The Neumann gap of a polyomino of 13 squares

· · A · · · · ·
B · C · · · · ·
D E F G H I J K
· L · · · M · ·

With ∂ψ/∂n = 0 on the boundary of these 13 unit squares, the continuum −∇² has λ₁ = 0. Bound λ₂. Where does the comparison with a graph lose?

Bounds are rounded outwards (lower ones down, upper ones up). Widths come from the printed bounds.

Let m be the mean of ψ on a square. Over adjacent pairs, Σ(m − m′)² ≤ ∫|∇ψ|², and the variance within the squares is at most ∫|∇ψ|²/π². Adding the variances between and within them gives 1/λ₂ ≤ 1/a + 1/π², where a is the gap of the squares' graph Laplacian.

The graph is a tree. Join every pair of squares by its path. By Cauchy–Schwarz, 13/a is at most the largest total length of the paths through one link.

link | smaller side | sizes | each side's summed distances to it | total length
FG | GHIJKM | 6, 7 | 13, 11 | 6×7 + 7×13 + 6×11 = 199
GH | HIJKM | 5, 8 | 8, 18 | 5×8 + 8×8 + 5×18 = 194
HI | IJKM | 4, 9 | 4, 26 | 4×9 + 9×4 + 4×26 = 176
EF | BDEL | 4, 9 | 4, 22 | 4×9 + 9×4 + 4×22 = 160
IJ | JK | 2, 11 | 1, 36 | 2×11 + 11×1 + 2×36 = 105
DE | BD | 2, 11 | 1, 32 | 2×11 + 11×1 + 2×32 = 97
CF | AC | 2, 11 | 1, 27 | 2×11 + 11×1 + 2×27 = 87
JK | K | 1, 12 | 0, 47 | 12 + 47 = 59
BD | B | 1, 12 | 0, 43 | 12 + 43 = 55
AC | A | 1, 12 | 0, 38 | 12 + 38 = 50
IM | M | 1, 12 | 0, 38 | 12 + 38 = 50
EL | L | 1, 12 | 0, 34 | 12 + 34 = 46

So a ≥ 13/199 and λ₂ ≥ 0.0648. The Laplacian has the diagonal (1, 1, 2, 2, 3, 3, 2, 2, 3, 2, 1, 1, 1). With 0.0938 taken off it, the pivots are 0.906, 0.906, 0.803, 0.803, 1.66, 1.06, 0.961, 0.866, 1.75, 1.34, 0.157, −1.71, 0.00074. Only L's is negative, so a > 0.0938 and λ₂ ≥ 0.0929. From above, try a bilinear ψ with these corner values:

  ·   · −10 −10   ·   ·   ·   ·   ·
−17 −17  −9 −10   ·   ·   ·   ·   ·
−17 −16 −10  −6   5  13  19  23  24
−17 −15 −12  −4   5  15  19  23  24
  · −14 −14   ·   ·  18  17   ·   ·

Summed from A to M, ∫|∇ψ|² = (4 + 4 + 52 + 16 + 132 + 232 + 610 + 496 + 160 + 96 + 6 + 24 + 40)/6 = 312, ∫ψ² = (3424 + 10102 + 2776 + 9514 + 6384 + 2416 + 304 + 3496 + 9880 + 15924 + 19884 + 6816 + 10726)/36 = 5647/2 and ∫ψ = 5/4. Without its mean, ψ gives λ₂ ≤ 0.111. On triangles of diameter h, Crouzeix–Raviart elements with Liu's correction, and conforming linear ones, give these lower and upper bounds:

h | edges | lower | upper | width/upper | time
1 | 92 | 0.095 | 0.112 | 15% | 9 ms
1/2 | 340 | 0.1005 | 0.1070 | 6.1% | 20 ms
1/4 | 1304 | 0.1025 | 0.1051 | 2.5% | 40 ms
1/8 | 5104 | 0.1032 | 0.1044 | 1.1% | 0.2 s (also bounding λ₃ to λ₆)

Test each step on an accurate normalized trial state, of energy 0.1038 (uncertified). Its Σ(m − m′)² is 0.0939, which is 90% of that energy. Its means carry 99.2% of the norm, and their Rayleigh quotient on the graph is 0.0947, against a ≈ 0.0939. The largest jumps in m are 0.17 at GH, 0.15 at FG, 0.14 at HI and 0.10 at EF.